At which order in the interaction does each density-matrix bound fail? Thiirane (C₂H₄S), (6e, 6o)

The model geometry is C2v, with these bond lengths in Å: C1–C2 1.48; each C–S 1.81; C1–H1, C1–H2, C2–H3, C2–H4 1.09. Angle: H1–C1–C2 118°. Dihedral: S–C1–C2–H3 −107°. H is the Coulomb Hamiltonian of 6 electrons in the 6 active orbitals of a ¹A₁ CASSCF/cc-pVDZ solution, with 13 inner orbitals (6 a₁, 1 a₂, 3 b₁, 3 b₂) kept full. The orbitals listed are the canonical Hartree–Fock orbitals of this H. This finite model is defined by its integrals in double precision, and its lower bounds say nothing about the continuum.

Orbitals (C2v labels; main atomic weights):
1 (a₁): σ(C–C, C–S); C 2p 59%, S 3p 20%
2 (a₁): σ(C–C, C–S); C 2p 68%, S 3p 30%
3 (b₂): σ(C–S); S 3p 61%, C 2p 33%
4 (b₂): σ*(C–S); C 2p 56%, S 3p 37%
5 (a₁): σ*(C–S); S 3p 44%, C 2p 31%
6 (b₂): σ*(C1–C2); C 2p 64%, C 2s 33%

The determinant Φ with occupations |222000⟩ lies at −475.5696 hartree. E is H's lowest singlet eigenvalue, in millihartree (mEh) from there, and −E will be called the correlation energy. Now let F be Φ's Fock operator and H(λ) = F + λ(H − F), with integrals again in double precision. E(λ) is its lowest singlet eigenvalue minus ⟨Φ|H(λ)|Φ⟩. How do the lower bounds on E(λ)/λ² depend on λ?

Energy bounds are rounded outwards (lower ones down, upper ones up). The gaps and percentages that follow come from the printed numbers.

⟨H⟩ is linear in the one- and two-electron density matrices (the moments), so its minimum under conditions that every state obeys is a lower bound, here certified in interval arithmetic. The minimizing moments are called the optimum. With annihilators a, occupations n = a†a and their total N, ⟨B†B⟩ ≥ 0 for any linear combination B of monomials aa (D), a†a† (Q) or a†a (G). For aaa (T1) or a†aa (T2), the three-electron terms cancel in ⟨B†B + BB†⟩ ≥ 0. The moments are spin-invariant, and obey the sum rules ⟨X(N − 6)⟩ = ⟨XS_z⟩ = 0 for X = 1 or a†a.

The orbital energies are −790, −458, −447, 280, 423, 702 mEh. As λ → 0, E/λ² tends to the MP2 energy. In it, moving electrons i,j → a,b gives −c(x² + y² − xy)/Δ, with the repulsion integrals x = (i,a|j,b) and y = (i,b|j,a), the rise Δ in orbital energies, and c = 1, 2 or 4 orderings of the indices. The largest terms are:
2,3 → 4,5: (2,4|3,5) = −32 and (2,5|3,4) = −66, so −4×(32² + 66² − 32×66)/1608 = −8.1
3,3 → 4,4: (3,4|3,4) = 97, so −97²/1454 = −6.5
1,2 → 4,6: (1,4|2,6) = 0 and (1,6|2,4) = 60, so −4×(0² + 60² − 0×60)/2230 = −6.5
1,1 → 6,6: (1,6|1,6) = 118, so −118²/2984 = −4.7
1,3 → 4,5: (1,4|3,5) = −14 and (1,5|3,4) = −47, so −4×(14² + 47² − 14×47)/1940 = −3.6
1,2 → 6,6: (1,6|2,6) = −63, so −2×63²/2652 = −3.0
2,2 → 5,5: (2,5|2,5) = 67, so −67²/1762 = −2.5
From unrounded integrals, all terms add up to −47.82 (uncertified).

Bounds on E/λ², from above by the numerically exact full-CI state Ψ, with each gap as a share of that correlation energy. Pauli caps each spin orbital at one electron, and – was not solved.
λ | weight of Φ | upper | D+Pauli | DQ | DG | DQG | DQG+T1 | DQG+T1+T2
1/32 | 0.99998 | −48.226 | −18367 (37985%) | −190.8 (296%) | −52.51 (8.9%) | −51.03 (5.8%) | −48.523 (0.62%) | –
1/16 | 0.99990 | −48.639 | −9553 (19541%) | −192.2 (295%) | −52.96 (8.9%) | −51.47 (5.8%) | −48.936 (0.61%) | –
1/8 | 0.9996 | −49.4869 | −5138 (10283%) | −195.2 (294%) | −53.89 (8.9%) | −52.38 (5.8%) | −49.788 (0.61%) | −49.4874 (0.0010%)
1/4 | 0.9982 | −51.2678 | −2917 (5590%) | −201.4 (293%) | −55.88 (9.0%) | −54.32 (6.0%) | −51.595 (0.64%) | −51.2709 (0.0060%)
1/2 | 0.9916 | −55.2220 | −1777 (3118%) | −215.5 (290%) | −60.41 (9.4%) | −58.74 (6.4%) | −55.690 (0.85%) | −55.2448 (0.041%)
1 | 0.953 | −65.254 | −1146 (1656%) | −253.5 (288%) | −72.56 (11%) | −70.53 (8.1%) | −66.587 (2.0%) | −65.477 (0.34%)
2 | 0.462 | −110.94 | −791 (613%) | −705 (535%) | −128.84 (16%) | −124.62 (12%) | −116.27 (4.8%) | −112.99 (1.8%)
−1/2 | 0.9952 | −42.0951 | −2066 (4808%) | −170.0 (304%) | −46.07 (9.4%) | −44.66 (6.1%) | −42.494 (0.95%) | −42.1012 (0.014%)
−1 | 0.985 | −37.5466 | −1316 (3405%) | −155.6 (314%) | −41.45 (10%) | −40.09 (6.8%) | −38.103 (1.5%) | −37.5740 (0.073%)
seconds at λ = 1 | – | – | 0.03 | 0.04 | 0.06 | 0.08 | 0.2 | 0.7

If a gap in E goes as λᵖ, then doubling λ multiplies the gap in E/λ² by 2ᵖ⁻².
conditions | λ | p
D+Pauli | 1/32 to 1/16 | 2 + log₂(9504.361/18318.774) = 1.1
DQ | 1/32 to 1/16 | 2 + log₂(143.561/142.574) = 2.0
DG | 1/32 to 1/16 | 2 + log₂(4.321/4.284) = 2.0
DQG | 1/32 to 1/16 | 2 + log₂(2.831/2.804) = 2.0
DQG+T1 | 1/32 to 1/16 | 2 + log₂(0.297/0.297) = 2.0
DQG+T1+T2 | 1/4 to 1/2 | 2 + log₂(0.0228/0.0031) = 4.9
To judge by these couplings: D+Pauli fails already at first order; DQ, DG, DQG and DQG+T1 get the second-order (MP2) term wrong; DQG+T1+T2 has an error that falls much faster than λ².

An eigenvalue is the least value of a condition's mean square over B with coefficients of norm 1. These are uncertified, like the moments below (– if above −10⁻⁵).
λ | 1/8 | 1/4 | 1/2 | 1 | 2 | −1/2 | −1
G at the DQ optimum | −0.0044 | −0.018 | −0.080 | −0.34 | −2.0 | −0.049 | −0.14
T1 at the DQG optimum | −0.00005 | −0.00023 | −0.0011 | −0.0052 | −0.070 | −0.00053 | −0.0017
T2 at the DQG optimum | −0.00007 | −0.00032 | −0.0014 | −0.0076 | −0.11 | −0.00080 | −0.0027

At λ = 1/4, the DQ optimum violates G, for example on orbitals 4, 5 [σ*(C–S)]. Take B₁ = a†₅↑a₄↓ and B₂ = a†₄↑a₅↓.
rounded mean of | Ψ | DQ
B₁†B₁ = n₄↓(1−n₅↑) = n₄↓ − n₄↓n₅↑ | 0.0007 | −0.0003
B₂†B₂ = (1−n₄↑)n₅↓ = n₅↓ − n₄↑n₅↓ | 0.0003 | −0.0003
B₁†B₂ = a†₄↓a₅↑a†₄↑a₅↓ = −a†₄↑a†₄↓a₅↓a₅↑ | −0.0003 | −0.0019
The last column's −0.0003 for B₁ is already impossible, and the cross term makes it worse. For B = B₁ + B₂, ⟨B†B⟩ = −0.0003 − 0.0003 − 2×0.0019 = −0.0044, against 0.0004 in Ψ.

At λ = 1/4, the DQG optimum violates T1, for example on orbitals 1, 2 [σ(C–C, C–S)], 3 [σ(C–S)], 4 [σ*(C–S)] and 6 [σ*(C1–C2)]. Take B₁ = a₄↑a₃↑a₁↑ and B₂ = a₆↑a₃↑a₂↑ (braces are anticommutators).
rounded mean of | Ψ | DQG
{B₁†, B₁} = n₁↑n₃↑n₄↑ + (1−n₁↑)(1−n₃↑)(1−n₄↑) = 1 − n₁↑ − n₃↑ − n₄↑ + n₁↑n₃↑ + n₁↑n₄↑ + n₃↑n₄↑ | 0.000243 | 0.000289
{B₂†, B₂} = n₂↑n₃↑n₆↑ + (1−n₂↑)(1−n₃↑)(1−n₆↑) | 0.000261 | 0.000125
{B₁†, B₂} = [n₃↑ + (1−n₃↑)]a†₁↑a†₄↑a₆↑a₂↑ = a†₁↑a†₄↑a₆↑a₂↑ | −0.000207 | −0.000242
In the last column the cross term's size exceeds the Cauchy–Schwarz limit √(0.000289×0.000125) = 0.000190. For B = B₁ + B₂, ⟨B†B + BB†⟩ = 0.000289 + 0.000125 − 2×0.000242 = −0.000070, against 0.000090 in Ψ.

At λ = 1/4, the DQG optimum violates T2, for example on orbitals 1 [σ(C–C, C–S)], 4 [σ*(C–S)] and 6 [σ*(C1–C2)]. Take B₁ = a†₄↓a₄↑a₁↑ and B₂ = a†₄↓a₆↑a₁↑.
rounded mean of | Ψ | DQG
{B₁†, B₁} = n₁↑n₄↑(1−n₄↓) + (1−n₁↑)(1−n₄↑)n₄↓ = n₄↓ + n₁↑n₄↑ − n₁↑n₄↓ − n₄↑n₄↓ | 0.00042 | 0.00031
{B₂†, B₂} = n₁↑(1−n₄↓)n₆↑ + (1−n₁↑)n₄↓(1−n₆↑) | 0.00017 | 0.00003
{B₁†, B₂} = [n₁↑(1−n₄↓) − (1−n₁↑)n₄↓]a†₄↑a₆↑ = (n₁↑ − n₄↓)a†₄↑a₆↑ | −0.00009 | −0.00019
In the last column the cross term's size exceeds the Cauchy–Schwarz limit √(0.00031×0.00003) = 0.00010. For B = B₁ + 2B₂, ⟨B†B + BB†⟩ = 0.00031 + 4×0.00003 − 4×0.00019 = −0.00033, against 0.00074 in Ψ.

At λ = 2, the DQ optimum violates G, for example on orbitals 2 [σ(C–C, C–S)], 3 [σ(C–S)] and 6 [σ*(C1–C2)]. Take B₁ = a†₂↑a₆↑ and B₂ = a†₃↓a₂↓.
rounded mean of | Ψ | DQ
B₁†B₁ = (1−n₂↑)n₆↑ = n₆↑ − n₂↑n₆↑ | 0.064 | 0.262
B₂†B₂ = n₂↓(1−n₃↓) = n₂↓ − n₂↓n₃↓ | 0.227 | −0.161
B₁†B₂ = a†₆↑a₂↑a†₃↓a₂↓ = −a†₃↓a†₆↑a₂↓a₂↑ | 0.002 | 0.747
The last column's −0.161 for B₂ is already impossible, and the cross term makes it worse. For B = B₁ − B₂, ⟨B†B⟩ = 0.262 − 0.161 − 2×0.747 = −1.393, against 0.287 in Ψ.

At λ = −1, the DG optimum violates Q, for example on orbitals 1, 2 [σ(C–C, C–S)], 5 [σ*(C–S)] and 6 [σ*(C1–C2)]. Take B₁ = a†₆↑a†₆↓, B₂ = a†₅↑a†₅↓, B₃ = a†₂↑a†₂↓ and B₄ = a†₁↑a†₁↓.
rounded mean of | Ψ | DG
B₁†B₁ = (1−n₆↑)(1−n₆↓) = 1 − n₆↑ − n₆↓ + n₆↑n₆↓ | 0.9945 | 0.9943
B₂†B₂ = (1−n₅↑)(1−n₅↓) = 1 − n₅↑ − n₅↓ + n₅↑n₅↓ | 0.9934 | 0.9935
B₃†B₃ = (1−n₂↑)(1−n₂↓) = 1 − n₂↑ − n₂↓ + n₂↑n₂↓ | 0.0027 | 0.0044
B₄†B₄ = (1−n₁↑)(1−n₁↓) = 1 − n₁↑ − n₁↓ + n₁↑n₁↓ | 0.0015 | 0.0022
B₁†B₂ = a₆↓a₆↑a†₅↑a†₅↓ = a†₅↑a†₅↓a₆↓a₆↑ | 0.0007 | 0.0031
B₁†B₃ = a₆↓a₆↑a†₂↑a†₂↓ = a†₂↑a†₂↓a₆↓a₆↑ | 0.0194 | 0.0284
B₁†B₄ = a₆↓a₆↑a†₁↑a†₁↓ = a†₁↑a†₁↓a₆↓a₆↑ | 0.0316 | 0.0403
B₂†B₃ = a₅↓a₅↑a†₂↑a†₂↓ = a†₂↑a†₂↓a₅↓a₅↑ | 0.0303 | 0.0474
B₂†B₄ = a₅↓a₅↑a†₁↑a†₁↓ = a†₁↑a†₁↓a₅↓a₅↑ | 0.0166 | 0.0385
B₃†B₄ = a₂↓a₂↑a†₁↑a†₁↓ = a†₁↑a†₁↓a₂↓a₂↑ | 0.0011 | −0.0001
For B = B₁ + B₂ − 8B₃ − 11B₄, the last column gives ⟨B†B⟩ = 0.9943 + 0.9935 + 64×0.0044 + 121×0.0022 + 2×0.0031 − 16×0.0284 − 22×0.0403 − 16×0.0474 − 22×0.0385 − 176×0.0001 = −0.4222, against 0.6816 in Ψ.

The DQ gap is 26 times the DG gap with repulsion (λ = 1), and 30 times it with attraction (λ = −1).